Casimir bounds for a Heisenberg magnet in a field on an infinite decorated chain of three sites per cell

Site i has spin sᵢ and spin vector Sᵢ (ħ = 1). H is the sum of h over all shifts of the site numbers by multiples of 3. Enclose the ground-state energy per cell, e₀, for
  h = 4S₁·S₂ + 4S₁·S₃ + 5S₁·S₅ + 5S₂·S₄ + 5S₃·S₄ + 5S₃·S₆ − 24(S₁ᶻ + S₂ᶻ + S₃ᶻ), with all spins 1

Bounds are rounded outwards (lower ones down, upper ones up). Percentages come from the rounded numbers as printed.

Giving each term its own lowest eigenvalue, e₀ ≥ −128. Larger blocks can do better, and the addition of angular momenta solves some of them. Translates of a term count as the same term.

Two groups of sites whose spins add up to p and q have, at total spin S, a scalar product of at least [S(S+1) − p(p+1) − q(q+1)]/2. When a block's field μ equals one of its allowed values of S, S(S+1)/2 − μS is least there. Allowing single bonds to take shares of the field, write h as the sum of the left sides in
  9(−S₂ᶻ) ≥ −9
  4[S₄·S₂ − (S₂ + S₄)ᶻ] ≥ 4[(2 − 2·2)/2 − 1] = −8
  S₄·S₂ − 2(S₂ + S₄)ᶻ ≥ (6 − 2·2)/2 − 4 = −3
  5[S₄·S₃ − (S₃ + S₄)ᶻ] ≥ 5[(2 − 2·2)/2 − 1] = −10
  4[S₁·S₂ − (S₁ + S₂)ᶻ] ≥ −8
  4[S₁·S₃ − (S₁ + S₃)ᶻ] ≥ −8
  5[S₁·S₅ − (S₁ + S₅)ᶻ] ≥ −10
  (5/2)[S₆·S₃ − (S₃ + S₆)ᶻ] ≥ (5/2)[(2 − 2·2)/2 − 1] = −5
  (5/2)[S₆·S₃ − 2(S₃ + S₆)ᶻ] ≥ (5/2)[(6 − 2·2)/2 − 4] = −15/2
The shared terms add up: −9 − 4 − 1·2 − 4 − 5 = −24 for S₂ᶻ; 4 + 1 = 5 for S₂·S₄; −4 − 1·2 − 5 − 4 − 4 − 5 = −24 for S₁ᶻ; −5 − 4 − (5/2)·2 − (5/2)·4 = −24 for S₃ᶻ; 5/2 + 5/2 = 5 for S₃·S₆. So e₀ ≥ −137/2 = −68.5.

Allowing stars (a site with some of its neighbours), write h as the sum of the left sides in
  2[S₄·S₂ − (S₂ + S₄)ᶻ] ≥ 2[(2 − 2·2)/2 − 1] = −4
  5[S₄·S₃ − (S₃ + S₄)ᶻ] ≥ −10
  (1/2)[S₁·S₂ − (S₁ + S₂)ᶻ] ≥ (1/2)[(2 − 2·2)/2 − 1] = −1
  (1/2)[S₁·S₅ − (S₁ + S₅)ᶻ] ≥ −1
  4[S₆·S₃ − (S₃ + S₆)ᶻ] ≥ −8
  3[S₄·(S₂ + S₅) − 2(S₂ + S₄ + S₅)ᶻ] ≥ 3[(6 − 2 − 6)/2 − 4] = −15
  4[S₁·(S₃ + S₅) − 2(S₁ + S₃ + S₅)ᶻ] ≥ 4[(6 − 2 − 6)/2 − 4] = −20
  (1/2)[S₅·(S₁ + S₄) − 2(S₁ + S₄ + S₅)ᶻ] ≥ (1/2)[(6 − 2 − 6)/2 − 4] = −5/2
  (1/2)[S₆·(S₃ + S₉) − 2(S₃ + S₆ + S₉)ᶻ] ≥ −5/2
Here 2 + 3 = 5 for S₂·S₄; −2 − 5 − 1/2 − 1/2 − 3·2 − 4·2 − (1/2)·4 = −24 for S₁ᶻ; −2 − 1/2 − 1/2 − 3·4 − 4·2 − (1/2)·2 = −24 for S₂ᶻ; −5 − 4·2 − 4·2 − (1/2)·6 = −24 for S₃ᶻ; 1/2 + 3 + 1/2 = 4 for S₁·S₂; 1/2 + 4 + 1/2 = 5 for S₁·S₅; 4 + (1/2)·2 = 5 for S₃·S₆. So e₀ ≥ −64.

Over all pairs of a group with total spin S, Σ Sᵢ·Sⱼ = [S(S+1) − Σ sᵢ(sᵢ+1)]/2. Allowing fully connected groups, write h as the sum of the left sides in
  4[S₄·S₂ − (S₂ + S₄)ᶻ] ≥ −8
  S₆·S₃ − 2(S₃ + S₆)ᶻ ≥ −3
  S₄·(S₂ + S₈) − 2(S₂ + S₄ + S₈)ᶻ ≥ (6 − 2 − 6)/2 − 4 = −5
  (1/2)[S₄·(S₃ + S₅) − 2(S₃ + S₄ + S₅)ᶻ] ≥ −5/2
  (1/2)[S₄·(S₃ + S₈) − 2(S₃ + S₄ + S₈)ᶻ] ≥ −5/2
  (7/2)[S₁·(S₂ + S₅) − 2(S₁ + S₂ + S₅)ᶻ] ≥ (7/2)[(6 − 2 − 6)/2 − 4] = −35/2
  3[S₃·S₄ + S₃·S₆ + S₄·S₆ − 2(S₃ + S₄ + S₆)ᶻ] ≥ 3[(6 − 3·2)/2 − 4] = −12
  S₃·S₄ + S₃·S₆ + S₄·S₆ − 3(S₃ + S₄ + S₆)ᶻ ≥ (12 − 3·2)/2 − 9 = −6
Here 4 + 1 = 5 for S₂·S₄; −4 − 1·2 − (1/2)·2 − (1/2)·2 − (7/2)·2 − 3·2 − 1·3 = −24 for S₁ᶻ; −4 − 1·4 − (1/2)·2 − (1/2)·2 − (7/2)·4 = −24 for S₂ᶻ; 1 + 3 + 1 = 5 for S₃·S₆; −1·4 − (1/2)·2 − (1/2)·2 − 3·4 − 1·6 = −24 for S₃ᶻ; 1 + 1/2 + 7/2 = 5 for S₁·S₅; 1/2 + 1/2 + 3 + 1 = 5 for S₃·S₄; 1/2 + 7/2 = 4 for S₁·S₂; 3 + 1 = 4 for S₁·S₃. So e₀ ≥ −113/2 = −56.5.

Allowing bipartite blocks (two groups with every bond between them), write h as the sum of the left sides in
  (5/3)[S₆·S₃ − 2(S₃ + S₆)ᶻ] ≥ (5/3)[(6 − 2·2)/2 − 4] = −5
  (1/12)[S₄·(S₂ + S₃) − 2(S₂ + S₃ + S₄)ᶻ] ≥ (1/12)[(6 − 2 − 6)/2 − 4] = −5/12
  (5/6)[S₄·(S₂ + S₅) − 2(S₂ + S₄ + S₅)ᶻ] ≥ (5/6)[(6 − 2 − 6)/2 − 4] = −25/6
  (5/2)[S₄·(S₂ + S₈) − 2(S₂ + S₄ + S₈)ᶻ] ≥ (5/2)[(6 − 2 − 6)/2 − 4] = −25/2
  (11/12)[S₄·(S₃ + S₈) − 2(S₃ + S₄ + S₈)ᶻ] ≥ (11/12)[(6 − 2 − 6)/2 − 4] = −55/12
  (10/3)[S₃·S₄ + S₃·S₆ + S₄·S₆ − 2(S₃ + S₄ + S₆)ᶻ] ≥ (10/3)[(6 − 3·2)/2 − 4] = −40/3
  (5/12)[(S₁ + S₄)·(S₂ + S₅) − 2(S₁ + S₂ + S₄ + S₅)ᶻ] ≥ (5/12)[(6 − 2·6)/2 − 4] = −35/12
  (1/2)[(S₁ + S₄)·(S₂ + S₅) − 3(S₁ + S₂ + S₄ + S₅)ᶻ] ≥ (1/2)[(12 − 2·6)/2 − 9] = −9/2
  (2/3)[(S₁ + S₄)·(S₂ + S₃ + S₅) − 3(S₁ + S₂ + S₃ + S₄ + S₅)ᶻ] ≥ (2/3)[(12 − 6 − 12)/2 − 9] = −8
Here 5/3 + 10/3 = 5 for S₃·S₆; −(5/3)·4 − (1/12)·2 − (11/12)·2 − (10/3)·4 − (2/3)·3 = −24 for S₃ᶻ; 1/12 + 5/6 + 5/2 + 5/12 + 1/2 + 2/3 = 5 for S₂·S₄; 1/12 + 11/12 + 10/3 + 2/3 = 5 for S₃·S₄; −(1/12)·2 − (5/6)·2 − (5/2)·2 − (11/12)·2 − (10/3)·2 − (5/12)·4 − (1/2)·6 − (2/3)·6 = −24 for S₁ᶻ; −(1/12)·2 − (5/6)·4 − (5/2)·4 − (11/12)·2 − (5/12)·4 − (1/2)·6 − (2/3)·6 = −24 for S₂ᶻ; 5/6 + (5/12)·2 + (1/2)·2 + (2/3)·2 = 4 for S₁·S₂; 5/2 + 11/12 + 5/12 + 1/2 + 2/3 = 5 for S₁·S₅; 10/3 + 2/3 = 4 for S₁·S₃. So e₀ ≥ −665/12 ≥ −55.4167.

For an upper bound, take coherent spins in a plane that contains the field, with sites 1 to 3 at 300°, 30°, 30° from the field in every cell. Each bond gives its coupling times sᵢsⱼ times a cosine, and each site its field term with sᵢ times a cosine. Leaving out any zeros, ⟨h⟩ = 5 − 24·(1/2) − 24·(√3/2) − 24·(√3/2) = −7 − 24√3 ≤ −48.5692.

Hence −55.4167 ≤ e₀ ≤ −48.5692, a gap of 14% of the trial energy's depth below the spectrum's mean (at 0).